Raising a lower bound with T1 and T2 operators, a few at a time: 6 electrons in 6 orbitals of triplet methylketene, in a state of higher spin

Triplet methylketene (C₃H₄O, SMILES CC=C=O, with its heavy atoms numbered from the left). Its heavy atoms lie in the xy plane. Bond lengths in Å: C2–C3 1.40; C3–O 1.21. We keep 6 electrons in 6 localized ROHF/6-31G* orbitals of the triplet, and freeze the other 24. Filled in the mean field: 1 = σ(C3–O), 2 = πz(C3–O). Half filled: 3 = pz(C2), 4 = π*(C3–O). Empty: 5 = πz*(C2–C3–O), 6 = σ*(C3–O).

Let a_p and b_p remove an up and a down electron from orbital p, and E_pq = a_p†a_q + b_p†b_q. Then H = Σ h_pq E_pq + ½ Σ (pq|rs) (E_pq E_rs − δ_qr E_ps) is defined by these rounded integrals, with h_pq = h_qp and (pq|rs) = (qp|rs) = (rs|pq). Any others are set to zero. That can drop small repulsion integrals. With that and the rounding, this H is only a model of the active space. Energies are in millihartree.
h11 = −4121, h22 = −3009, h33 = −1870, h44 = −2456, h55 = −2339, h66 = −2417, h14 = 94, h16 = 199, h23 = 184, h25 = −71, h35 = 394, h46 = −86
(11|11) = 911, (11|22) = 641, (11|33) = 308, (11|44) = 487, (11|55) = 528, (11|66) = 766, (22|22) = 590, (22|33) = 295, (22|44) = 415, (22|55) = 471, (22|66) = 580, (33|33) = 470, (33|44) = 320, (33|55) = 368, (33|66) = 320, (44|44) = 539, (44|55) = 464, (44|66) = 493, (55|55) = 514, (55|66) = 528, (66|66) = 710
(12|12) = 80, (13|13) = 6, (14|14) = 22, (15|15) = 24, (16|16) = 169, (23|23) = 47, (24|24) = 13, (25|25) = 114, (26|26) = 33, (34|34) = 7, (35|35) = 76, (36|36) = 5, (45|45) = 32, (46|46) = 32, (56|56) = 39
(11|14) = −48, (11|16) = −91, (11|23) = −79, (11|25) = 37, (11|35) = −107, (11|46) = 38, (22|14) = −27, (22|16) = −83, (22|23) = −83, (22|25) = 71, (22|35) = −98, (22|46) = 28, (33|16) = 15, (33|23) = 41, (33|25) = −14, (33|35) = 71, (33|46) = −13, (44|14) = 11, (44|16) = 29, (44|25) = −49, (44|35) = −56, (55|16) = 24, (55|25) = −41, (55|35) = −54, (66|14) = −33, (66|16) = −50, (66|23) = −54, (66|25) = 12, (66|35) = −97, (66|46) = 18
(12|13) = −16, (12|26) = −10, (12|36) = 16, (12|45) = −16, (12|56) = −46, (13|15) = −7, (13|26) = 10, (13|56) = 6, (14|16) = 25, (14|23) = 11, (14|25) = −19, (14|35) = 5, (15|24) = −7, (15|26) = −26, (15|45) = 11, (15|56) = 12, (16|23) = 57, (16|25) = −105, (16|35) = 18, (16|46) = −26, (23|25) = −59, (23|35) = 34, (23|46) = −16, (24|26) = 7, (24|45) = −11, (25|35) = −7, (25|46) = 18, (26|45) = −6, (26|56) = −5, (34|45) = −7, (35|46) = −8, (36|56) = −12, (45|56) = 13

Here we take a higher spin than the mean field has, and keep the same orbitals and geometry.

E₀ is the lowest energy of this finite-basis H for 6 electrons with total spin 2. ⟨H⟩ is linear in the moments γ_pq = ⟨E_pq⟩ and Γ(pq|rs) = ⟨E_pq E_rs⟩ − δ_qr γ_ps, the spin-free one- and two-electron reduced density matrices (RDMs). As H is real, we can take the state to be real, with γ_pq = γ_qp and Γ(pq|rs) = Γ(rs|pq) = Γ(qp|sr). Minimizing ⟨H⟩ over all values of the moments that meet a chosen set of necessary conditions is a semidefinite program, and gives a lower bound (the variational 2-RDM method, or bootstrap).

Our operators are the excitations E_pq, the triplet excitations M_pq = √6 b_p†a_q, the singlet pairs S_pq = b_q a_p + b_p a_q, the triplet pairs T_pq = √6 a_q a_p, the hole pairs S† and T†, and c_p = √2 a_p and c†. The square roots only clear fractions. Averaging a state over all directions of its spin leaves γ and Γ unchanged, so we always do so, for trial states too. Then γ and Γ determine the averages of our operators' products, through ⟨a_p†a_q⟩ = γ_pq/2, ⟨a_p†b_r†b_s a_q⟩ = [2Γ(pq|rs) + Γ(ps|rq)]/6 and ⟨a_p†a_r†a_s a_q⟩ = [Γ(pq|rs) − Γ(ps|rq)]/6, and the same with a and b exchanged.

The N-representability conditions that we impose are:
- Sum rules, two for the number of electrons and one for the total spin: Σ γ_pp = 6, Σ_r Γ(pq|rr) = 5γ_pq and Σ Γ(pq|qp) = −18.
- The square O†O has ⟨O†O⟩ ≥ 0 for every real combination O of the operators in a chosen basis, so that their moment matrix ⟨A†B⟩ is positive semidefinite. It has a block for each type of operator, and the constant 1 counts as type E. Complete blocks give the P (S, T), Q (S†, T†) and G (E, M) conditions.

For a cubic operator O, the three-body terms cancel in the anticommutator {O†, O} = O†O + OO†, which we take as its square. So ⟨{O†, O}⟩ ≥ 0 is one more condition on the same moments (Erdahl). Cubic operators in the basis get blocks of their own, with entries ⟨{A†, B}⟩. The blocks Ec and Ma hold the products E_pq c_r (spin 1/2) and M_pq a_r (spin 3/2), and if complete they give the T2 condition. Sc and Ta hold S_pq c_r (spin 1/2) and T_pq a_r (spin 3/2), and give T1. Not all are independent, as S_pq c_r + S_qr c_p + S_rp c_q = 0. As in the T2′ condition, block Ec can also take linear operators L′ and L″, through ⟨(O + L′)†(O + L′) + (O + L″)(O + L″)†⟩ ≥ 0. We still write this as ⟨{O†, O}⟩, counting L′ and L″ among O's terms and marking them, as in c1′ and c1″.

This H is small enough to diagonalize, so we do that first. To make a trial state, we take the main kets of the exact lowest state, and optimize and round their amplitudes. This trial state, which we don't normalize, gives an upper bound. In its kets, pq creates the singlet pair a_p†b_q† + a_q†b_p†, pp creates a_p†b_p†, and a lone p creates a_p†.
ψ = 500|11 2 3 4 5⟩ − 27|11 2 3 5 6⟩ − 25|66 2 3 4 5⟩ − 24|16 2 3 4 5⟩ − 23|22 1 3 4 6⟩ + 15|44 1 2 3 5⟩ + 8|55 1 3 4 6⟩ + 6|22 1 4 5 6⟩ − 5|66 1 2 3 5⟩ − 4|33 1 4 5 6⟩ − 4|44 2 3 5 6⟩ + 3|25 1 3 4 6⟩
Its energy is U ≈ −11188.804, and its correlation energy, counted from the determinant of its most occupied natural orbitals, is 11.8. The orbitals hold 1.99, 1.00, 1.00, 1.00, 1.00 and 0.02 electrons, each rounded separately. By the gap we mean U minus the lower bound, and by a gain or loss a rise or fall of the lower bound. We also use E₀ to judge our progress and decide when to stop.

We start with every linear and quadratic operator in the basis. The bound is then −11194.05.

At each step we look for single operators or small groups that would rule out the current minimizer, and shortlist them, mainly by cheap estimates that use ψ. We try each candidate by solving again, and keep the one that raises the bound most per operator. Those that we show or work through are picked afterwards: the winner, and a sample that favours large gains and violations. Choices are made before rounding, and ties or very near ties are broken arbitrarily. Gains, losses and computed bounds follow from the rounded gaps, so a very small gain or loss shows as zero. Moments, matrix entries, weights and other diagnostics are each rounded from unrounded values, so they can disagree in the last digits, or show as zero when small. Numbers are computed in floating point unless they are called proved. Proved bounds are rounded outwards, and the windows between them come from the printed numbers, as do percentages. By the minimizer we mean the optimal moments, taken near their analytic centre if they aren't unique.

In tables, O combines the new operators, and perhaps some already in the basis, so that its square has a negative average at the minimizer.

Steps 1 and 2, showing only what we keep:
step | gap | add | O | ⟨{O†, O}⟩ | in ψ | gain
1 | 5.25 | S14c6, S46c1 | S14c6 − S46c1 | −0.055 | 0 | 1.24
2 | 4.01 | S13c6, S36c1 | S13c6 − S36c1 | −0.041 | 0.0047 | 0.86

The dual solution is a certificate: it writes ⟨H⟩ as the bound plus nonnegative terms, such as weighted squares. A term's slack is its value in ψ, so the slacks add up to the gap and show where the bound, or ψ, falls short. In a tight certificate, an operator's square can therefore have a large weight only if the operator nearly annihilates ψ. A certificate's split into squares isn't unique, so squares that we quote in different places can come from different splits. If a square averages to −v at the minimizer, forcing it up to zero should raise the bound by about kv²/2, where k is its stiffness. A new operator often gains more than that, since it allows other squares too. One extra solve gives the stiffness of every square: 1/k = gᵀ(∇²Φ)⁻¹g, where g is the gradient of that average with respect to the independent moments, and Φ = −μ Σ log det is the interior-point solver's barrier, summed over the blocks and scalar inequalities, at the central path's point with μ = gap/200.

Step 3. The gap is 3.15. We try 32 candidates, and show 8.
Terms with most slack, taking at most one from each block: the square of M16 − 0.16 M66 − 0.08 M46 − 0.07 M61 + … with weight 306 has 0.6; the square of S12† + 0.44 S15† − 0.13 S24† − 0.12 S13† + … with weight 125 has 0.5; the square of E12 − 0.93 E56 − 0.84 E15 + 0.72 E26 + … with weight 36 has 0.37.
add | lowest eigenvector of the enlarged matrix | eigenvalue −v | eigenvector's square in ψ | k | kv²/2 | gain
E21c1, E51c6, E56c1 | 0.7 E51c6 − 0.7 E56c1 + 0.07 E21c1 | −0.014 | 0.0025 | 7100 | 0.70 | 0.55
S13c4 | 0.8 S13c6 − 0.6 S36c1 − 0.04 S13c4 | −0.0014 | 0.0011 | 65000 | 0.06 | 0.06
S14c3 | 0.8 S13c6 − 0.6 S36c1 + 0.04 S14c3 | −0.0016 | 0.0011 | 57000 | 0.07 | 0.07
S15c6 | 0.7 S15c6 + 0.5 S13c6 − 0.4 S36c1 | −0.0027 | 0.0050 | 7800 | 0.03 | 0.02
S15c6, S26c1, S56c1 | 0.7 S56c1 − 0.6 S15c6 + 0.5 S26c1 − 0.1 S13c6 + … | −0.013 | 0.0030 | 11000 | 0.93 | 0.60
S15c6, S56c1, S66c2 | 0.7 S15c6 − 0.7 S56c1 + 0.04 S13c6 + 0.04 S66c2 + … | −0.015 | 0.0026 | 8500 | 1.0 | 0.68
S24c1 | 0.7 S36c1 − 0.6 S13c6 − 0.4 S24c1 | −0.0034 | 0.0019 | 3300 | 0.02 | 0.03
S66c1 | 0.8 S14c6 − 0.5 S46c1 + 0.4 S66c1 | −0.0023 | 0.00017 | 6000 | 0.02 | 0.03
We keep S15c6, S56c1 and S66c2.

Step 4. The gap is 2.468. We try 30 candidates, and show 8.
The minimizer has γ66 = 0.0184 (0.0152 in ψ) and Γ(12|21) = −0.999 (−0.994 in ψ; coefficient 80 in ⟨H⟩, counting every term with this moment). For A = S12c6, B = S13c6, C = S36c1 and D = S15c6,
⟨{A†, A}⟩ = 4 − 2γ11 − 2γ22 − 2γ66 + 2Γ(11|22) + Γ(11|66) + 2Γ(12|21) + Γ(22|66) = 0.0054
⟨{A†, B}⟩ = −2γ23 + 2Γ(11|23) + 2Γ(12|31) + Γ(23|66) = −0.0034, ⟨{B†, B}⟩ = 4 − 2γ11 − 2γ33 − 2γ66 + 2Γ(11|33) + Γ(11|66) + 2Γ(13|31) + Γ(33|66) = 0.0060
⟨{A†, C}⟩ = γ23 − Γ(11|23) − Γ(12|31) − Γ(23|66) − Γ(26|63) = 0.0009, ⟨{B†, C}⟩ = −2 + γ11 + γ33 + γ66 − Γ(11|33) − Γ(13|31) + Γ(16|61) − Γ(33|66) − Γ(36|63) = 0.0054, ⟨{C†, C}⟩ = 4 − 2γ11 − 2γ33 − 2γ66 + Γ(11|33) + Γ(11|66) + 2Γ(33|66) + 2Γ(36|63) = 0.0060
⟨{A†, D}⟩ = −2γ25 + 2Γ(11|25) + 2Γ(12|51) + Γ(25|66) = 0.0064, ⟨{B†, D}⟩ = −2γ35 + 2Γ(11|35) + 2Γ(13|51) + Γ(35|66) = −0.0008, ⟨{C†, D}⟩ = γ35 − Γ(11|35) − Γ(13|51) − Γ(35|66) − Γ(36|65) = 0.0009, ⟨{D†, D}⟩ = 4 − 2γ11 − 2γ55 − 2γ66 + 2Γ(11|55) + Γ(11|66) + 2Γ(15|51) + Γ(55|66) = 0.008
So O = A + 0.9B − 0.7C − 0.5D has ⟨{O†, O}⟩ = −0.0040, against 0.0084 in ψ.
Adding S12c6 would give the enlarged matrix the lowest eigenvalue −0.0019, whose eigenvector's square has stiffness 11000, which suggests a gain of 0.020. It gains 0.017.
Other candidates:
add | eigenvector | −v | in ψ | k | kv²/2 | gain
E21c6, E26c1, E56c1 | 0.8 E26c1 − 0.5 E21c6 + 0.4 E56c1 | −0.0085 | 0.0030 | 9400 | 0.34 | 0.233
S12c6, S14c2, S26c1 | 0.7 S26c1 − 0.6 S12c6 + 0.4 S56c1 − 0.2 S13c6 + … | −0.011 | 0.0022 | 10000 | 0.61 | 0.439
S12c6, S24c1, S26c1 | 0.7 S26c1 − 0.5 S12c6 + 0.5 S56c1 + 0.3 S24c1 + … | −0.012 | 0.0022 | 8800 | 0.63 | 0.444
S12c6, S26c1 | 0.7 S26c1 − 0.5 S12c6 + 0.4 S56c1 − 0.2 S13c6 + … | −0.010 | 0.0027 | 10000 | 0.50 | 0.364
S26c1 | 0.8 S26c1 + 0.6 S56c1 − 0.2 S15c6 − 0.1 S13c6 + … | −0.0058 | 0.0019 | 17000 | 0.29 | 0.171
S33c5 | 0.7 S33c5 − 0.5 S36c1 + 0.5 S13c6 + … | −0.0061 | 0.0015 | 2000 | 0.037 | 0.020
S34c6 | 0.6 S36c1 + 0.6 S34c6 − 0.4 S13c6 − 0.2 S15c6 + … | −0.0028 | 0.0019 | 5400 | 0.021 | 0.045
We keep S12c6 and S26c1. Since S12c6 takes an electron from the nearly empty σ*(C3–O), and its adjoint puts an electron into the nearly full σ(C3–O), both nearly annihilate ψ, and its square averages to only 0.011 there. The new certificate has S12c6 in the square of S26c1 − 0.78 S12c6 + 0.5 S15c6 + 0.42 S56c1 + …, with weight 27, and its cross terms with S12c6 supply 43 of the coefficient 80 of Γ(12|21) in ⟨H⟩.

Step 5. The gap is 2.104. We try 30 candidates, and show 10.
Slack in each block or other part of the certificate, leaving out any that rounds to zero: E 0.63, M 0.41, S 0.25, S† 0.43, Sc 0.38.
Terms with most slack: the square of M16 − 0.07 M46 − 0.06 M61 + 0.05 M25 + … with weight 330 has 0.41; the square of S12† + 0.36 S15† − 0.3 S24† − 0.27 S13† + … with weight 76 has 0.29.
The off-diagonal moments that lower the minimizer's energy most, relative to ψ, are Γ(16|16) = −0.107 (−0.099 in ψ; coefficient 169 in ⟨H⟩), γ46 = 0.060 (0.055 in ψ; coefficient −172 in ⟨H⟩), Γ(15|26) = 0.033 (0.018 in ψ; coefficient −52 in ⟨H⟩) and Γ(12|56) = 0.053 (0.046 in ψ; coefficient −92 in ⟨H⟩).
The minimizer has γ66 = 0.0183 (0.0152 in ψ) and Γ(23|46) = 0.0023 (0.0000 in ψ; coefficient −32 in ⟨H⟩). For A = S36c1, B = S13c6 and C = S24c1,
⟨{A†, A}⟩ = 4 − 2γ11 − 2γ33 − 2γ66 + Γ(11|33) + Γ(11|66) + 2Γ(33|66) + 2Γ(36|63) = 0.0056
⟨{A†, B}⟩ = −2 + γ11 + γ33 + γ66 − Γ(11|33) − Γ(13|31) + Γ(16|61) − Γ(33|66) − Γ(36|63) = 0.0053, ⟨{B†, B}⟩ = 4 − 2γ11 − 2γ33 − 2γ66 + 2Γ(11|33) + Γ(11|66) + 2Γ(13|31) + Γ(33|66) = 0.006
⟨{A†, C}⟩ = 2Γ(23|46) + 2Γ(26|43) = 0.0055, ⟨{B†, C}⟩ = −Γ(23|46) − Γ(26|43) = −0.0027, ⟨{C†, C}⟩ = 4 − 2γ11 − 2γ22 − 2γ44 + Γ(11|22) + Γ(11|44) + 2Γ(22|44) + 2Γ(24|42) = 0.009
So O = A − 0.8B − 0.7C has ⟨{O†, O}⟩ = −0.0054, against 0.0041 in ψ.
Adding S24c1 would give eigenvalue −0.0055 and stiffness 3700, so we expect 0.056. It gains 0.080.
Other candidates:
add | eigenvector | −v | in ψ | k | kv²/2 | gain
S11c2 | 0.6 S15c6 − 0.6 S56c1 + 0.3 S12c6 − 0.03 S11c2 + … | −0.0030 | 0.0025 | 52000 | 0.23 | 0.163
S14c2 | 0.7 S12c6 − 0.5 S26c1 − 0.3 S15c6 + 0.04 S14c2 + … | −0.0015 | 0.0021 | 74000 | 0.083 | 0.075
S14c5 | 0.9 S15c6 − 0.4 S56c1 − 0.2 S12c6 + 0.05 S14c5 + … | −0.0026 | 0.00091 | 77000 | 0.26 | 0.120
S15c4 | 0.9 S15c6 − 0.4 S56c1 − 0.2 S12c6 − 0.05 S15c4 + … | −0.0025 | 0.00089 | 81000 | 0.25 | 0.118
S24c6 | 0.6 S24c6 + 0.6 S15c6 − 0.3 S12c6 + 0.3 S26c1 + … | −0.0030 | 0.0013 | 12000 | 0.054 | 0.080
S36c4 | 0.8 S36c1 − 0.6 S13c6 − 0.08 S56c1 − 0.03 S36c4 + … | −0.00075 | 0.0015 | 160000 | 0.045 | 0.035
S46c3 | 0.8 S36c1 − 0.6 S13c6 − 0.1 S56c1 + 0.024 S46c3 + … | −0.00057 | 0.0015 | 180000 | 0.029 | 0.027
S55c6 | 0.7 S14c6 − 0.6 S46c1 + 0.4 S55c6 | −0.0044 | 0.0012 | 1600 | 0.015 | 0.033
S66c1 | 0.8 S14c6 + 0.5 S66c1 − 0.4 S46c1 | −0.0021 | 0.00022 | 8600 | 0.019 | 0.028
We keep S11c2, which takes three electrons from σ(C3–O) and πz(C3–O).

Step 6. The gap is 1.941. We try 29 candidates, and show 8.
The minimizer has γ66 = 0.0182 (0.0152 in ψ) and Γ(23|46) = 0.0022 (0.0000 in ψ; coefficient −32 in ⟨H⟩). For A = S36c1, B = S13c6 and C = S24c1,
⟨{A†, A}⟩ = 4 − 2γ11 − 2γ33 − 2γ66 + Γ(11|33) + Γ(11|66) + 2Γ(33|66) + 2Γ(36|63) = 0.0062
⟨{A†, B}⟩ = −2 + γ11 + γ33 + γ66 − Γ(11|33) − Γ(13|31) + Γ(16|61) − Γ(33|66) − Γ(36|63) = 0.0053, ⟨{B†, B}⟩ = 4 − 2γ11 − 2γ33 − 2γ66 + 2Γ(11|33) + Γ(11|66) + 2Γ(13|31) + Γ(33|66) = 0.006
⟨{A†, C}⟩ = 2Γ(23|46) + 2Γ(26|43) = 0.0053, ⟨{B†, C}⟩ = −Γ(23|46) − Γ(26|43) = −0.0027, ⟨{C†, C}⟩ = 4 − 2γ11 − 2γ22 − 2γ44 + Γ(11|22) + Γ(11|44) + 2Γ(22|44) + 2Γ(24|42) = 0.007
So O = A − 0.8B − 0.8C has ⟨{O†, O}⟩ = −0.0059, against 0.0044 in ψ.
Adding S24c1 would give eigenvalue −0.0046 and stiffness 4400, so we expect 0.047. It gains 0.069.
Other candidates:
add | eigenvector | −v | in ψ | k | kv²/2 | gain
S13c4 | 0.8 S13c6 − 0.6 S36c1 − 0.2 S26c1 − 0.05 S13c4 + … | −0.0019 | 0.00083 | 56000 | 0.10 | 0.082
S14c2 | 0.9 S12c6 − 0.4 S56c1 + 0.2 S36c1 + 0.05 S14c2 + … | −0.0024 | 0.0010 | 81000 | 0.23 | 0.198
S15c4 | 0.8 S15c6 + 0.4 S26c1 − 0.3 S56c1 − 0.05 S15c4 + … | −0.0024 | 0.00081 | 86000 | 0.25 | 0.140
S22c5 | 0.7 S22c5 + 0.5 S26c1 − 0.4 S12c6 + 0.2 S56c1 + … | −0.0031 | 0.0020 | 5000 | 0.024 | 0.021
S55c2 | 0.7 S55c2 + 0.5 S15c6 − 0.5 S56c1 + 0.07 S12c6 + … | −0.0035 | 0.0012 | 4300 | 0.026 | 0.023
S55c6 | 0.7 S14c6 − 0.6 S46c1 + 0.4 S55c6 | −0.0039 | 0.0013 | 1300 | 0.010 | 0.021
S66c1 | 0.8 S14c6 + 0.5 S66c1 − 0.4 S46c1 | −0.0019 | 0.00022 | 9600 | 0.017 | 0.024
We keep S14c2, which takes three electrons from σ(C3–O), πz(C3–O) and π*(C3–O).

Step 7. The gap is 1.743. We try 30 candidates, and show 10.
(a) The minimizer has γ66 = 0.0178 (0.0152 in ψ). For A = S15c6, B = S12c6, C = S14c5 and D = S14c2,
⟨{A†, A}⟩ = 4 − 2γ11 − 2γ55 − 2γ66 + 2Γ(11|55) + Γ(11|66) + 2Γ(15|51) + Γ(55|66) = 0.0088
⟨{A†, B}⟩ = −2γ25 + 2Γ(11|25) + 2Γ(12|51) + Γ(25|66) = 0.00752, ⟨{B†, B}⟩ = 4 − 2γ11 − 2γ22 − 2γ66 + 2Γ(11|22) + Γ(11|66) + 2Γ(12|21) + Γ(22|66) = 0.0121
⟨{A†, C}⟩ = γ46 − Γ(11|46) − Γ(14|61) + Γ(45|56) = −0.0611, ⟨{B†, C}⟩ = Γ(24|65) = −0.002, ⟨{C†, C}⟩ = 4 − 2γ11 − 2γ44 − 2γ55 + 2Γ(11|44) + Γ(11|55) + 2Γ(14|41) + Γ(44|55) = 0.99
⟨{A†, D}⟩ = Γ(26|45) = 0.000, ⟨{B†, D}⟩ = γ46 − Γ(11|46) − Γ(14|61) + Γ(24|62) = −0.061, ⟨{C†, D}⟩ = −2γ25 + Γ(11|25) + Γ(25|44) = 0.00, ⟨{D†, D}⟩ = 4 − 2γ11 − 2γ22 − 2γ44 + Γ(11|22) + 2Γ(11|44) + 2Γ(14|41) + Γ(22|44) = 0.99
So O = A − 0.8B + 0.06C − 0.05D has ⟨{O†, O}⟩ = −0.0015, against 0.0019 in ψ.
Adding S14c5 would give eigenvalue −0.0023 and stiffness 74000, so we expect 0.20. It gains 0.137.
(b) The minimizer has γ66 = 0.0178 (0.0152 in ψ) and Γ(15|45) = −0.0023 (0.0000 in ψ; coefficient 22 in ⟨H⟩). For A = S14c6, B = S46c1 and C = S55c6,
⟨{A†, A}⟩ = 4 − 2γ11 − 2γ44 − 2γ66 + 2Γ(11|44) + Γ(11|66) + 2Γ(14|41) + Γ(44|66) = 0.0049
⟨{A†, B}⟩ = −2 + γ11 + γ44 + γ66 − Γ(11|44) − Γ(14|41) + Γ(16|61) − Γ(44|66) − Γ(46|64) = 0.0045, ⟨{B†, B}⟩ = 4 − 2γ11 − 2γ44 − 2γ66 + Γ(11|44) + Γ(11|66) + 2Γ(44|66) + 2Γ(46|64) = 0.004
⟨{A†, C}⟩ = 4Γ(15|45) = −0.0090, ⟨{B†, C}⟩ = −2Γ(15|45) = 0.005, ⟨{C†, C}⟩ = 8 − 8γ55 − 4γ66 + 4Γ(55|55) + 4Γ(55|66) = 0.022
So O = A − 0.9B + 0.5C has ⟨{O†, O}⟩ = −0.0080, against 0.0024 in ψ.
Adding S55c6 would give eigenvalue −0.0037 and stiffness 1500, so we expect 0.010. It gains 0.021.
Gains from other candidates: S11c5 → 0.141; S13c4 → 0.081; S15c4 → 0.141; S24c1 → 0.062; S24c6, S25c3 and S45c6 → 0.152; S35c2 → 0.048; S46c3 → 0.030; S56c4 → 0.052.
We keep S11c5, which takes three electrons from σ(C3–O) and πz*(C2–C3–O).

Step 8. The gap is 1.602. We try 30 candidates, and show 7.
(a) The minimizer has γ66 = 0.0175 (0.0152 in ψ) and Γ(36|63) = −0.0115 (−0.0103 in ψ; coefficient 5 in ⟨H⟩). For A = S13c6, B = S36c1 and C = S14c3,
⟨{A†, A}⟩ = 4 − 2γ11 − 2γ33 − 2γ66 + 2Γ(11|33) + Γ(11|66) + 2Γ(13|31) + Γ(33|66) = 0.0060
⟨{A†, B}⟩ = −2 + γ11 + γ33 + γ66 − Γ(11|33) − Γ(13|31) + Γ(16|61) − Γ(33|66) − Γ(36|63) = 0.0051, ⟨{B†, B}⟩ = 4 − 2γ11 − 2γ33 − 2γ66 + Γ(11|33) + Γ(11|66) + 2Γ(33|66) + 2Γ(36|63) = 0.0066
⟨{A†, C}⟩ = γ46 − Γ(11|46) − Γ(14|61) + Γ(34|63) = −0.060, ⟨{B†, C}⟩ = γ46 − Γ(11|46) − Γ(14|61) − Γ(33|46) − Γ(34|63) = −0.004, ⟨{C†, C}⟩ = 4 − 2γ11 − 2γ33 − 2γ44 + Γ(11|33) + 2Γ(11|44) + 2Γ(14|41) + Γ(33|44) = 0.99
So O = A − 0.7B + 0.06C has ⟨{O†, O}⟩ = −0.0012, against 0.0018 in ψ.
Adding S14c3 would give eigenvalue −0.0019 and stiffness 53000, so we expect 0.10. It gains 0.085.
(b) The minimizer has γ66 = 0.0175 (0.0152 in ψ). For A = S15c6, B = S12c6, C = S14c5 and D = S14c2,
⟨{A†, A}⟩ = 4 − 2γ11 − 2γ55 − 2γ66 + 2Γ(11|55) + Γ(11|66) + 2Γ(15|51) + Γ(55|66) = 0.00832
⟨{A†, B}⟩ = −2γ25 + 2Γ(11|25) + 2Γ(12|51) + Γ(25|66) = 0.00705, ⟨{B†, B}⟩ = 4 − 2γ11 − 2γ22 − 2γ66 + 2Γ(11|22) + Γ(11|66) + 2Γ(12|21) + Γ(22|66) = 0.0127
⟨{A†, C}⟩ = γ46 − Γ(11|46) − Γ(14|61) + Γ(45|56) = −0.0603, ⟨{B†, C}⟩ = Γ(24|65) = −0.0016, ⟨{C†, C}⟩ = 4 − 2γ11 − 2γ44 − 2γ55 + 2Γ(11|44) + Γ(11|55) + 2Γ(14|41) + Γ(44|55) = 0.99
⟨{A†, D}⟩ = Γ(26|45) = 0.0009, ⟨{B†, D}⟩ = γ46 − Γ(11|46) − Γ(14|61) + Γ(24|62) = −0.0598, ⟨{C†, D}⟩ = −2γ25 + Γ(11|25) + Γ(25|44) = 0.00, ⟨{D†, D}⟩ = 4 − 2γ11 − 2γ22 − 2γ44 + Γ(11|22) + 2Γ(11|44) + 2Γ(14|41) + Γ(22|44) = 0.99
So O = A − 0.7B + 0.06C − 0.04D has ⟨{O†, O}⟩ = −0.00070, against 0.0018 in ψ.
Adding S14c5 would give eigenvalue −0.0019 and stiffness 59000, so we expect 0.11. It gains 0.093.
Gains from other candidates: S24c1 → 0.062; S24c6 → 0.080; S36c4 → 0.035; S55c2 → 0.051; S55c6 → 0.024.
We keep S14c5, which takes three electrons from σ(C3–O), π*(C3–O) and πz*(C2–C3–O). The new certificate has S14c5 in the square of S15c6 + 0.99 S26c1 − 0.63 S56c1 + 0.06 S14c5 + …, with weight 32, and its cross terms with S14c5 supply 5.8 of the coefficient 26 of Γ(45|56) in ⟨H⟩.

Step 9. The gap is 1.509. We try 29 candidates, and show 7.
Terms with most slack: the square of M16 − 0.08 M46 − 0.06 M66 − 0.06 M61 + … with weight 325 has 0.33; the square of E16 − 0.78 E11 − 0.75 E66 + 2.06 + … with weight 252 has 0.18.
Off the diagonal, the energy is lowered most by Γ(16|16) = −0.103 (−0.099 in ψ; coefficient 169 in ⟨H⟩), Γ(15|26) = 0.031 (0.018 in ψ; coefficient −52 in ⟨H⟩) and γ14 = −0.0289 (−0.0262 in ψ; coefficient 188 in ⟨H⟩).
add | eigenvector | −v | in ψ | k | kv²/2 | gain
S14c3 | 0.8 S13c6 − 0.5 S36c1 − 0.2 S26c1 + 0.04 S14c3 + … | −0.0017 | 0.00094 | 60000 | 0.087 | 0.078
S24c5 | 0.7 S46c1 − 0.6 S14c6 + 0.4 S24c5 | −0.0012 | 0.00074 | 41000 | 0.030 | 0.034
S26c4 | 0.9 S26c1 + 0.4 S15c6 − 0.2 S13c6 − 0.03 S26c4 + … | −0.00084 | 0.00034 | 180000 | 0.064 | 0.050
S33c5 | 0.7 S33c5 + 0.5 S13c6 − 0.5 S36c1 − 0.04 S12c6 + … | −0.0030 | 0.0015 | 1700 | 0.008 | 0.006
S55c2 | 0.7 S55c2 − 0.5 S56c1 + 0.5 S15c6 + 0.05 S12c6 + … | −0.0048 | 0.00075 | 6000 | 0.069 | 0.063
S55c6 | 0.7 S14c6 − 0.6 S46c1 + 0.5 S55c6 | −0.0062 | 0.0021 | 1000 | 0.019 | 0.032
S66c5 | 0.9 S56c1 − 0.4 S26c1 + 0.3 S12c6 + 0.03 S66c5 + … | −0.0024 | 0.0018 | 24000 | 0.069 | 0.068
We keep S14c3, which takes three electrons from σ(C3–O), pz(C2) and π*(C3–O). To see why S13c6 and S14c3 go together, note that S13c6|11 2 3 5 6⟩ = S14c3|11 2 3 4 5⟩. These kets have amplitudes −27 and 500 in ψ, so they cancel in S13c6 + 0.054 S14c3. Its square averages to 0.0047 in ψ, against 0.0077 for S13c6 alone. The new certificate has S14c3 in the square of S13c6 − 0.8 S36c1 − 0.66 S26c1 + 0.05 S14c3 + …, with weight 29.

Step 10. The gap is 1.431. We try 29 candidates, and show 12.
(a) The minimizer has Γ(15|45) = −0.0027 (0.0000 in ψ; coefficient 22 in ⟨H⟩) and γ66 = 0.0171 (0.0152 in ψ). For A = S14c6, B = S46c1 and C = S55c6,
⟨{A†, A}⟩ = 4 − 2γ11 − 2γ44 − 2γ66 + 2Γ(11|44) + Γ(11|66) + 2Γ(14|41) + Γ(44|66) = 0.005
⟨{A†, B}⟩ = −2 + γ11 + γ44 + γ66 − Γ(11|44) − Γ(14|41) + Γ(16|61) − Γ(44|66) − Γ(46|64) = 0.005, ⟨{B†, B}⟩ = 4 − 2γ11 − 2γ44 − 2γ66 + Γ(11|44) + Γ(11|66) + 2Γ(44|66) + 2Γ(46|64) = 0.004
⟨{A†, C}⟩ = 4Γ(15|45) = −0.011, ⟨{B†, C}⟩ = −2Γ(15|45) = 0.005, ⟨{C†, C}⟩ = 8 − 8γ55 − 4γ66 + 4Γ(55|55) + 4Γ(55|66) = 0.015
So O = A − 0.8B + 0.7C has ⟨{O†, O}⟩ = −0.014, against 0.0048 in ψ.
Adding S55c6 would give eigenvalue −0.0061 and stiffness 1000, so we expect 0.019. It gains 0.031.
(b) The minimizer has γ66 = 0.0171 (0.0152 in ψ) and Γ(15|62) = −0.0018 (0.0000 in ψ; coefficient −52 in ⟨H⟩). For A = S23c5, B = S36c1 and C = S13c6,
⟨{A†, A}⟩ = 4 − 2γ22 − 2γ33 − 2γ55 + 2Γ(22|33) + Γ(22|55) + 2Γ(23|32) + Γ(33|55) = 0.0001
⟨{A†, B}⟩ = Γ(15|62) = −0.0018, ⟨{B†, B}⟩ = 4 − 2γ11 − 2γ33 − 2γ66 + Γ(11|33) + Γ(11|66) + 2Γ(33|66) + 2Γ(36|63) = 0.006
⟨{A†, C}⟩ = Γ(12|65) = 0.0018, ⟨{B†, C}⟩ = −2 + γ11 + γ33 + γ66 − Γ(11|33) − Γ(13|31) + Γ(16|61) − Γ(33|66) − Γ(36|63) = 0.0044, ⟨{C†, C}⟩ = 4 − 2γ11 − 2γ33 − 2γ66 + 2Γ(11|33) + Γ(11|66) + 2Γ(13|31) + Γ(33|66) = 0.008
So O = A + 0.5B − 0.4C has ⟨{O†, O}⟩ = −0.0021, against 0.0010 in ψ.
Adding S23c5 would give eigenvalue −0.0028 and stiffness 25000, so we expect 0.10. It gains 0.071.
(c) The minimizer has Γ(15|62) = −0.0018 (0.0000 in ψ; coefficient −52 in ⟨H⟩). For A = S55c2 and B = S15c6,
⟨{A†, A}⟩ = 8 − 4γ22 − 8γ55 + 4Γ(22|55) + 4Γ(55|55) = 0.0003
⟨{A†, B}⟩ = 2Γ(15|62) = −0.0036, ⟨{B†, B}⟩ = 4 − 2γ11 − 2γ55 − 2γ66 + 2Γ(11|55) + Γ(11|66) + 2Γ(15|51) + Γ(55|66) = 0.010
So O = A + 0.3B has ⟨{O†, O}⟩ = −0.0010, against 0.00079 in ψ.
Adding S55c2 would give eigenvalue −0.0048 and stiffness 5800, so we expect 0.067. It gains 0.060.
Gains from other candidates: S12c4 → 0.058; S13c4 → 0.018; S24c1 → 0.058; S26c4 → 0.051; S35c2 → 0.062; S36c4 → 0.035; S45c2 → 0.035; S46c5 → 0.037; S66c5 → 0.070.
We keep S23c5, which takes three electrons from πz(C3–O), pz(C2) and πz*(C2–C3–O).

Step 11. The gap is 1.360. We try 29 candidates, and show 12.
(a) The minimizer has γ66 = 0.0170 (0.0152 in ψ) and Γ(24|26) = −0.0014 (0.0000 in ψ; coefficient 14 in ⟨H⟩). For A = S46c1, B = S14c6 and C = S22c1,
⟨{A†, A}⟩ = 4 − 2γ11 − 2γ44 − 2γ66 + Γ(11|44) + Γ(11|66) + 2Γ(44|66) + 2Γ(46|64) = 0.0043
⟨{A†, B}⟩ = −2 + γ11 + γ44 + γ66 − Γ(11|44) − Γ(14|41) + Γ(16|61) − Γ(44|66) − Γ(46|64) = 0.0047, ⟨{B†, B}⟩ = 4 − 2γ11 − 2γ44 − 2γ66 + 2Γ(11|44) + Γ(11|66) + 2Γ(14|41) + Γ(44|66) = 0.0051
⟨{A†, C}⟩ = 4Γ(24|26) = −0.0057, ⟨{B†, C}⟩ = −2Γ(24|26) = 0.0029, ⟨{C†, C}⟩ = 8 − 4γ11 − 8γ22 + 4Γ(11|22) + 4Γ(22|22) = 0.013
So O = A − 0.8B + 0.5C has ⟨{O†, O}⟩ = −0.0047, against 0.0027 in ψ.
Adding S22c1 would give eigenvalue −0.0025 and stiffness 1600, so we expect 0.005. It gains 0.012.
(b) The minimizer has γ66 = 0.0170 (0.0152 in ψ) and Γ(23|46) = 0.0017 (0.0000 in ψ; coefficient −32 in ⟨H⟩). For A = S36c1, B = S12c4, C = S14c2 and D = S13c6,
⟨{A†, A}⟩ = 4 − 2γ11 − 2γ33 − 2γ66 + Γ(11|33) + Γ(11|66) + 2Γ(33|66) + 2Γ(36|63) = 0.0055
⟨{A†, B}⟩ = −Γ(23|46) − Γ(26|43) = −0.00203, ⟨{B†, B}⟩ = 4 − 2γ11 − 2γ22 − 2γ44 + 2Γ(11|22) + Γ(11|44) + 2Γ(12|21) + Γ(22|44) = 0.9979
⟨{A†, C}⟩ = −Γ(23|46) − Γ(26|43) = −0.00203, ⟨{B†, C}⟩ = −2 + γ11 + γ22 + γ44 − Γ(11|22) − Γ(11|44) − Γ(12|21) − Γ(14|41) + Γ(24|42) = −0.9935, ⟨{C†, C}⟩ = 4 − 2γ11 − 2γ22 − 2γ44 + Γ(11|22) + 2Γ(11|44) + 2Γ(14|41) + Γ(22|44) = 0.9944
⟨{A†, D}⟩ = −2 + γ11 + γ33 + γ66 − Γ(11|33) − Γ(13|31) + Γ(16|61) − Γ(33|66) − Γ(36|63) = 0.0044, ⟨{B†, D}⟩ = Γ(23|46) = 0.0017, ⟨{C†, D}⟩ = Γ(26|43) = 0.0003, ⟨{D†, D}⟩ = 4 − 2γ11 − 2γ33 − 2γ66 + 2Γ(11|33) + Γ(11|66) + 2Γ(13|31) + Γ(33|66) = 0.0081
So O = A + 0.8B + 0.8C − 0.7D has ⟨{O†, O}⟩ = −0.0020, against 0.0042 in ψ.
Adding S12c4 would give eigenvalue −0.0034 and stiffness 9400, so we expect 0.054. It gains 0.071.
Gains from other candidates: S24c1 → 0.071; S26c4 → 0.050; S33c2 → 0.018; S34c6 → 0.017; S35c2 → 0.018; S44c5 → 0.042; S46c2 → 0.045; S46c5 → 0.038; S55c6 → 0.024; S66c5 → 0.065.
We keep S12c4, which takes three electrons from σ(C3–O), πz(C3–O) and π*(C3–O). The new certificate has S12c4 in the square of S12c6 − 0.44 S26c1 + 0.38 S36c1 + 0.22 S14c2 + 0.17 S12c4 + …, with weight 60, and its cross terms with S12c4 supply 4.4 of the coefficient 13 of Γ(24|42) in ⟨H⟩.

Step 12. The gap is 1.289. We try 30 candidates, and show 11.
(a) The minimizer has Γ(15|45) = −0.0022 (0.0000 in ψ; coefficient 22 in ⟨H⟩) and γ66 = 0.0170 (0.0152 in ψ). For A = S14c6, B = S46c1 and C = S55c6,
⟨{A†, A}⟩ = 4 − 2γ11 − 2γ44 − 2γ66 + 2Γ(11|44) + Γ(11|66) + 2Γ(14|41) + Γ(44|66) = 0.005
⟨{A†, B}⟩ = −2 + γ11 + γ44 + γ66 − Γ(11|44) − Γ(14|41) + Γ(16|61) − Γ(44|66) − Γ(46|64) = 0.0047, ⟨{B†, B}⟩ = 4 − 2γ11 − 2γ44 − 2γ66 + Γ(11|44) + Γ(11|66) + 2Γ(44|66) + 2Γ(46|64) = 0.004
⟨{A†, C}⟩ = 4Γ(15|45) = −0.009, ⟨{B†, C}⟩ = −2Γ(15|45) = 0.004, ⟨{C†, C}⟩ = 8 − 8γ55 − 4γ66 + 4Γ(55|55) + 4Γ(55|66) = 0.013
So O = A − 0.9B + 0.7C has ⟨{O†, O}⟩ = −0.011, against 0.0046 in ψ.
Adding S55c6 would give eigenvalue −0.0050 and stiffness 800, so we expect 0.010. It gains 0.019.
(b) The minimizer has γ66 = 0.0170 (0.0152 in ψ) and Γ(15|56) = 0.028 (0.039 in ψ; coefficient 24 in ⟨H⟩). For A = S56c1, B = S11c5, C = S66c2 and D = S66c5,
⟨{A†, A}⟩ = 4 − 2γ11 − 2γ55 − 2γ66 + Γ(11|55) + Γ(11|66) + 2Γ(55|66) + 2Γ(56|65) = 0.00995
⟨{A†, B}⟩ = 2γ16 − 2Γ(11|16) − 2Γ(15|56) − 2Γ(16|55) = 0.136, ⟨{B†, B}⟩ = 8 − 8γ11 − 4γ55 + 4Γ(11|11) + 4Γ(11|55) = 3.96
⟨{A†, C}⟩ = 2Γ(12|56) = 0.101, ⟨{B†, C}⟩ = 0, ⟨{C†, C}⟩ = 8 − 4γ22 − 8γ66 + 4Γ(22|66) + 4Γ(66|66) = 3.96
⟨{A†, D}⟩ = 2γ16 + 2Γ(15|56) − 2Γ(16|66) = −0.136, ⟨{B†, D}⟩ = 4Γ(16|16) = −0.41, ⟨{C†, D}⟩ = −4γ25 + 4Γ(25|66) = 0.00, ⟨{D†, D}⟩ = 8 − 4γ55 − 8γ66 + 4Γ(55|66) + 4Γ(66|66) = 3.96
So O = A − 0.03B − 0.03C + 0.03D has ⟨{O†, O}⟩ = −0.0010, against 0.0016 in ψ.
Adding S66c5 would give eigenvalue −0.0024 and stiffness 22000, so we expect 0.063. It gains 0.058.
Gains from other candidates: S26c4 → 0.047; S33c2 → 0.011; S44c1 → 0.017; S44c2 → 0.043; S44c6 → 0.032; S46c2 → 0.042; S46c3 → 0.024; S46c5 → 0.035; S56c4 → 0.037.
We keep S66c5, which takes three electrons from πz*(C2–C3–O) and σ*(C3–O).

Step 13. The gap is 1.231. We try 30 candidates, and show 7.
add | eigenvector | −v | in ψ | k | kv²/2 | gain
S11c6 | 0.8 S46c1 − 0.5 S14c6 − 0.3 S11c6 | −0.0012 | 0.00093 | 20000 | 0.014 | 0.026
S15c4 | 0.5 S56c1 − 0.5 S15c6 + 0.5 S26c1 − 0.4 S15c4 + … | −0.0011 | 0.00066 | 25000 | 0.015 | 0.017
S45c6 | 0.7 S45c6 − 0.5 S12c6 + 0.4 S15c6 − 0.2 S13c6 + … | −0.0049 | 0.0011 | 3500 | 0.042 | 0.038
S46c3 | 0.7 S36c1 − 0.6 S13c6 + 0.3 S12c6 + 0.022 S46c3 + … | −0.00042 | 0.00035 | 160000 | 0.014 | 0.023
S46c5 | 0.9 S56c1 − 0.3 S15c6 + 0.2 S14c2 + 0.03 S46c5 + … | −0.0010 | 0.00088 | 120000 | 0.060 | 0.055
S55c6 | 0.7 S14c6 − 0.6 S46c1 + 0.5 S55c6 | −0.0043 | 0.0021 | 950 | 0.009 | 0.017
S56c4 | 0.9 S56c1 − 0.2 S15c6 + 0.2 S12c4 − 0.03 S56c4 + … | −0.00085 | 0.00078 | 110000 | 0.040 | 0.056
We keep S56c4, which takes three electrons from π*(C3–O), πz*(C2–C3–O) and σ*(C3–O).

Step 14. The gap is 1.175. We try 30 candidates, and show 7.
add | eigenvector | −v | in ψ | k | kv²/2 | gain
S26c4 | 0.9 S26c1 − 0.2 S13c6 − 0.2 S12c6 − 0.03 S26c4 + … | −0.00089 | 0.00036 | 130000 | 0.051 | 0.049
S33c2 | 0.7 S33c2 − 0.5 S13c6 + 0.5 S36c1 + 0.03 S23c5 + … | −0.0039 | 0.00041 | 1700 | 0.013 | 0.009
S44c2 | 0.8 S26c1 + 0.4 S12c4 + 0.3 S14c2 − 0.3 S44c2 + … | −0.0010 | 0.00074 | 29000 | 0.015 | 0.040
S44c3 | 0.7 S36c1 − 0.6 S13c6 − 0.2 S44c3 + 0.2 S12c6 + … | −0.00044 | 0.00047 | 77000 | 0.007 | 0.021
S44c5 | 0.8 S44c5 − 0.4 S12c6 + 0.3 S15c6 + 0.2 S26c1 + … | −0.00073 | 0.0011 | 16000 | 0.004 | 0.015
S45c1 | 0.6 S56c1 − 0.5 S15c6 + 0.4 S26c1 + 0.4 S45c1 + … | −0.0011 | 0.00054 | 17000 | 0.010 | 0.021
S45c6 | 0.7 S45c6 − 0.5 S12c6 + 0.3 S15c6 − 0.3 S13c6 + … | −0.0045 | 0.0010 | 2600 | 0.026 | 0.038
We keep S26c4, which takes three electrons from πz(C3–O), π*(C3–O) and σ*(C3–O).

Step 15. The gap is 1.126. We try 30 candidates, and show 7.
Slack by part: E 0.48, M 0.27, S 0.09, S† 0.10, Sc 0.19.
Terms with most slack: the square of M16 − 0.07 M66 − 0.07 M46 − 0.06 M61 + … with weight 327 has 0.27; the square of E16 − 0.62 E11 − 0.6 E66 + 1.61 + … with weight 328 has 0.15.
Off the diagonal, the energy is lowered most by Γ(15|26) = 0.030 (0.018 in ψ; coefficient −52 in ⟨H⟩), Γ(16|16) = −0.1016 (−0.0986 in ψ; coefficient 169 in ⟨H⟩), γ16 = −0.0903 (−0.0892 in ψ; coefficient 398 in ⟨H⟩) and Γ(12|56) = 0.050 (0.046 in ψ; coefficient −92 in ⟨H⟩).
Gains from some candidates: S11c6 and S44c6 → 0.060; S24c3 → 0.009; S33c2 → 0.014; S34c6 → 0.014; S35c2 → 0.013; S45c6 → 0.040; S46c5 → 0.040.
A larger group can help where its members can't. So when progress is slow, we may also add many of a block's operators at once, and repeatedly drop those that the certificate needs least. Of the groups along the way that are small enough for one step (never over 14) and keep over 15% of the gain that the pruning starts with, we take the one that gains most per operator. Blocks that are hardly violated or lack fewer than four operators are left out. A dash means that the operators added gain too little to be worth pruning, or that pruning left no such group. In blocks Ec and Sc the pruning starts from only 64 of the missing operators.
block | lowest eigenvalue if complete | missing operators | gain from all | group left by pruning | its gain | per operator
Ec | −0.011 | 228 | 1.014 | – | – | –
Sc | −0.011 | 71 | 0.609 | S11c4, S11c6, S25c1, S34c1, S36c4, S44c2, S44c6, S45c1, S55c1, S55c6, S56c2, S66c1 | 0.307 | 0.026
We keep S45c6, which takes three electrons from π*(C3–O), πz*(C2–C3–O) and σ*(C3–O).

Step 16. The gap is 1.086. We try 35 candidates, and show 10.
add | eigenvector | −v | in ψ | k | kv²/2 | gain
S15c4 | 0.6 S56c1 − 0.4 S14c5 − 0.4 S15c4 − 0.4 S15c6 + … | −0.0011 | 0.00059 | 25000 | 0.015 | 0.025
S22c3 | 0.7 S12c6 − 0.6 S26c1 + 0.3 S22c3 + 0.2 S23c5 + … | −0.0012 | 0.0013 | 6200 | 0.004 | 0.008
S24c3 | 0.7 S46c1 − 0.6 S14c6 − 0.3 S24c3 | −0.00058 | 0.00050 | 24000 | 0.004 | 0.006
S25c1 | 0.8 S25c1 + 0.5 S46c1 − 0.4 S14c6 | −0.0012 | 0.00033 | 6100 | 0.004 | 0.003
S33c2 | 0.7 S33c2 − 0.5 S13c6 + 0.5 S36c1 − 0.03 S14c3 + … | −0.0042 | 0.00041 | 1600 | 0.014 | 0.010
S36c4 | 0.7 S36c1 − 0.6 S13c6 + 0.2 S12c6 − 0.03 S36c4 + … | −0.00054 | 0.00039 | 130000 | 0.019 | 0.027
S44c2 | 0.7 S44c2 − 0.5 S45c6 − 0.3 S12c4 − 0.3 S14c2 + … | −0.0013 | 0.0022 | 5900 | 0.005 | 0.015
S45c1 | 0.7 S56c1 + 0.6 S45c1 − 0.4 S15c6 − 0.2 S26c1 + … | −0.0015 | 0.00070 | 12000 | 0.014 | 0.025
S46c2 | 0.5 S26c4 + 0.5 S46c2 + 0.4 S12c6 − 0.3 S26c1 + … | −0.0011 | 0.00047 | 21000 | 0.013 | 0.025
S55c6 | 0.7 S14c6 − 0.6 S46c1 + 0.5 S55c6 | −0.0043 | 0.0020 | 1200 | 0.011 | 0.018
We keep S36c4, which takes three electrons from pz(C2), π*(C3–O) and σ*(C3–O).

Steps 17 to 20, showing only what we keep:
step | gap | add | O | ⟨{O†, O}⟩ | in ψ | gain
17 | 1.059 | S24c6 | S24c6 − 0.9 S15c6 − 0.6 S45c6 − 0.1 S14c5 − 0.05 S66c2 + 0.02 S11c5 | −0.0012 | 0.00094 | 0.027
18 | 1.032 | S15c4 | S15c6 − 0.44 S56c1 + 0.38 S14c5 + 0.33 S15c4 + 0.035 S66c2 − 0.02 S11c2 | −0.00022 | 0.0015 | 0.024
19 | 1.008 | S55c2 | S55c2 + 0.6 S12c4 + 0.6 S14c2 | −0.0030 | 0.0013 | 0.035
20 | 0.973 | S44c2 | S44c2 − 0.8 S45c6 − 0.1 S12c4 − 0.1 S26c4 + 0.02 S66c5 | −0.0025 | 0.0046 | 0.028

Step 21. The gap is 0.945. We try 45 candidates, and show 4.
Gains from some candidates: E13c3 → 0.006; S13c4 → 0.020; S34c1 → 0.020; S44c3 → 0.018.
We again add many operators at once and prune them. In blocks Ec and Sc the pruning starts from only 64 of the missing operators.
block | lowest eigenvalue if complete | missing operators | gain from all | group left by pruning | its gain | per operator
Ec | −0.010 | 228 | 0.835 | E11c2, E11c5, E12c1, E15c1, E22c2, E25c2, E33c2, E36c1, E52c5, E62c5, E65c2, c2′, c5′, c2″ | 0.027 | 0.0019
Sc | −0.0080 | 65 | 0.428 | S11c4, S11c6, S25c1, S34c1, S55c1, S55c6, S56c2, S66c1 | 0.177 | 0.022
We keep S11c4, S11c6, S25c1, S34c1, S55c1, S55c6, S56c2 and S66c1.

Steps 22 to 33, showing only what we keep:
step | gap | add | O | ⟨{O†, O}⟩ | in ψ | gain
22 | 0.768 | S44c1 | S44c1 − 0.6 S14c6 − 0.3 S11c6 | −0.0016 | 0.00002 | 0.021
23 | 0.747 | S25c3 | S25c3 + 0.7 S15c6 − 0.4 S56c1 + 0.04 S14c5 + 0.03 S66c2 | −0.0026 | 0.0010 | 0.021
24 | 0.726 | S22c1 | S66c1 + 0.9 S22c1 + 0.8 S46c1 + 0.05 S56c2 | −0.0055 | 0.0083 | 0.020
25 | 0.706 | S66c4 | S46c1 + 0.03 S66c4 − 0.025 S11c4 | −0.00087 | 0.00023 | 0.019
26 | 0.687 | S44c3 | S44c3 − 0.7 S34c1 + 0.5 S45c6 − 0.1 S36c4 + 0.06 S14c3 | −0.0029 | 0.0030 | 0.017
27 | 0.670 | S25c6 | S14c6 − S25c6 − 0.9 S46c1 + 0.2 S55c6 | −0.00074 | 0.00032 | 0.013
28 | 0.657 | S34c5 | S25c1 + 0.2 S34c5 + 0.1 S55c1 − 0.1 S55c6 − 0.03 S56c2 | −0.00015 | 0.00056 | 0.011
29 | 0.646 | S11c3 | (no short one found with round coefficients and a sizeable violation) | – | – | 0.012
30 | 0.634 | S44c5 | S44c5 − 0.66 S14c2 − 0.65 S12c4 − 0.08 S56c4 − 0.06 S15c4 | −0.0012 | 0.0041 | 0.011
31 | 0.623 | S34c6 | (no short one found with round coefficients and a sizeable violation) | – | – | 0.012
32 | 0.611 | S35c1 | S25c1 − 0.2 S35c1 + 0.15 S55c1 + 0.14 S34c5 − 0.1 S55c6 − 0.03 S56c2 | −0.00010 | 0.00067 | 0.008
33 | 0.603 | S24c5 | S25c1 + 0.8 S24c5 − 0.4 S55c6 − 0.06 S56c2 | −0.00028 | 0.0012 | 0.008

At steps 22, 28 and 32 we also tried adding many operators at once and pruning them, but got no better small group. With 45 operators added, the bound is −11189.399 and the gap is 0.595. We stop here, after trying two more steps and undoing them, because they gain little per operator. The first one's best candidate, S66c3, would gain only 0.008. Adding many operators at once and pruning them gives no better small group.

To judge what completing one block would gain, we can add up kv²/2 over the negative eigenvectors that it would have at the last minimizer:
block | lowest eigenvalue | Σ kv²/2 | gain
Ec | −0.0074 | 0.69 | 0.488
Ma | 0.0057 | 0 | 0.000
Sc | −0.0024 | 0.033 | 0.078
Ta | 0.0069 | 0 | 0.000
Completing every cubic block would leave a gap of 0.106.

Call an orbital full if it holds over 1.5 electrons in ψ, empty if under 0.5, and otherwise half-full. This is what the bound loses when a whole class of operators is taken out of the basis, leaving aside the constant and any linear operators:
block | takes electrons from | puts them into | operators | loss
Sc | full, full, half-full | – | 4 | 0.521
Sc | empty, full, full | – | 1 | 0.035
Sc | full, half-full, half-full | – | 11 | 0.404
Sc | empty, full, half-full | – | 8 | 3.81
Sc | half-full, half-full, half-full | – | 8 | 0.168
Sc | empty, half-full, half-full | – | 9 | 0.255
Sc | empty, empty, full | – | 1 | 0.047
Sc | empty, empty, half-full | – | 3 | 0.418

The sum-of-squares certificate for the conditions that we chose, rounded to rational numbers and verified in exact arithmetic, proves E₀ ≥ −11189.399. These are some of its main squares:
weight | operator | slack
102 | S12c6 + 0.29 S36c1 − 0.21 S34c1 − 0.2 S45c6 + … | 0.02
84 | S56c1 + 0.2 S15c6 − 0.18 S14c2 − 0.18 S12c4 + … | 0.02
81 | S26c1 − 0.33 S45c6 + 0.18 S44c2 − 0.15 S12c4 + … | 0.06
77 | S15c6 − 0.29 S12c4 − 0.29 S14c2 − 0.22 S34c1 + … | 0.05
41 | S11c6 − 0.94 S66c1 − 0.28 S46c1 − 0.27 S14c6 + … | 0.002
31 | S13c6 − 0.72 S36c1 − 0.3 S12c4 − 0.29 S14c2 + … | 0.02
Since S13c6 takes an electron from the nearly empty σ*(C3–O), and its adjoint puts an electron into the nearly full σ(C3–O), both nearly annihilate ψ, and its square averages to only 0.0077 there.

With the trial state, we have proved −11189.399 ≤ E₀ ≤ −11188.804, a window of 0.595, or 5.0% of ψ's correlation energy. Our earlier diagonalization gave E₀ ≈ −11188.847, so the lower bound is off by 0.552 and the upper by 0.043.